How strongly is ²³Na–²⁰Ne bound?

Let ρ = r/(5.6 Å) > 0 be the scaled separation in ²³Na–²⁰Ne, and u = 1/ρ. At rotational quantum number J, in cm⁻¹,

H = −B d²/dρ² + BJ(J + 1)u² + V, B = 0.05029, V = −7.96u⁶ − 9.26u⁸ + 11.48u¹⁰.

B belongs to the reduced mass 10.69 daltons. V was fitted to counterpoise-corrected CCSD(T) energies in a diffuse triple-zeta basis from 4.8 to 10.6 Å (rms error 3% of the depth), so its coefficients are not the true long-range constants. The rounded numbers define H, whose continuum starts at 0.

Bound the lowest energy E at J = 0, and find the highest J at which H has a negative eigenvalue. All claims are about this model, not about experiment.

Bounds, including the tabulated min U and any figure marked "at least" or "at most", are rounded outwards (lower ones down, upper ones up). The percentages below come from the printed numbers.

V is lowest at u = 1.0217 (r = 5.481 Å), so E ≥ −5.821. The harmonic quantum there is 6.425. For any W(u), H = B(−d/dρ + W)(d/dρ + W) + U at J = 0, with U = V − 0.05029(W² + u² dW/du), so E ≥ min U. The wall 11.48u¹⁰ keeps U bounded below only if W has degree at most 5, with a top coefficient of at most 15.2 in size. With a constant and one power, the bounds and their slack (the distance to the best upper bound below, −3.0978926) are:

W | min U | slack/zero-point energy (2.72)
10 − 10u | −5.3 | 81%
9.7 − 10u² | −4.8 | 63%
9.2 − 10u³ | −4.3 | 44%
8.7 − 10u⁴ | −3.83 | 27%
8.2 − 10u⁵ | −3.40 | 11%

The best of these has U ≈ −3.3815 + 8.2476u⁵ − 5.4455u⁶ − 9.2600u⁸ + 6.4510u¹⁰, with minima −3.381 at u = 0 and −3.396 at u = 1.01. Each row below adds the power for which the search found the highest bound (the time is for its last solution alone):

added | W | min U | slack | time
u³ | 7.1358 + 5.3816u³ − 14.5716u⁵ | −3.1025 | 0.17% | 200 ms
u² | 7.5867 − 2.3354u² + 7.7665u³ − 15.0735u⁵ | −3.1005 | 0.096% | 500 ms
u⁴ | 7.8506 − 4.0307u² + 10.1534u³ − 0.9994u⁴ − 15.0302u⁵ | −3.0995 | 0.059% | 100 ms
u | 6.560723 + 9.529321u − 27.61067u² + 36.567403u³ − 14.73995u⁴ − 12.363583u⁵ | −3.0979006 | 0.00029% | 200 ms

From above, ρ^56 exp(−52.6ρ) has ⟨uⁿ⟩ = 105.2ⁿ(112 − n)!/112!. Its kinetic energy is 1.254 and ⟨V⟩ = −6.264 − 7.246 + 9.280, so E ≤ −2.97. With the same exponential, Ritz's method gives −3.0881 with ρ^55 to ρ^58, −3.09764 with ρ^53 to ρ^62 and −3.0978926 with ρ^46 to ρ^75. The dissociation energy of ²³Na–²⁰Ne thus lies in [3.0978926, 3.0979006] cm⁻¹, at least 53.2% of the well's depth. The harmonic level, min V plus half the quantum or −2.6085, is too high by at least 0.48.

Rotation unbinds the pair once 0.05029J(J + 1) + U/u² ≥ 0 everywhere. With W = 0, V/u² ≥ −5.779, which rules out J ≥ 11. With W = 8.22u − 11.5u⁵,

U/u² ≈ −3.8114 + 4.4395u⁴ − 9.2600u⁶ + 4.8291u⁸ ≥ −3.8114,

and 0.05029·9·10 = 4.5261 rules out J ≥ 9. At J = 8, 60 powers of ρ give an energy of at most −0.0320. So the last bound rotational level of ²³Na–²⁰Ne has J = 8.

Gaps and ratios use the printed bounds unless stated. Intermediate decimals and uncertified values are each rounded from full precision, but the harmonic level uses the printed min V and quantum. The final lower bound is that of the W with 6 adjustable terms.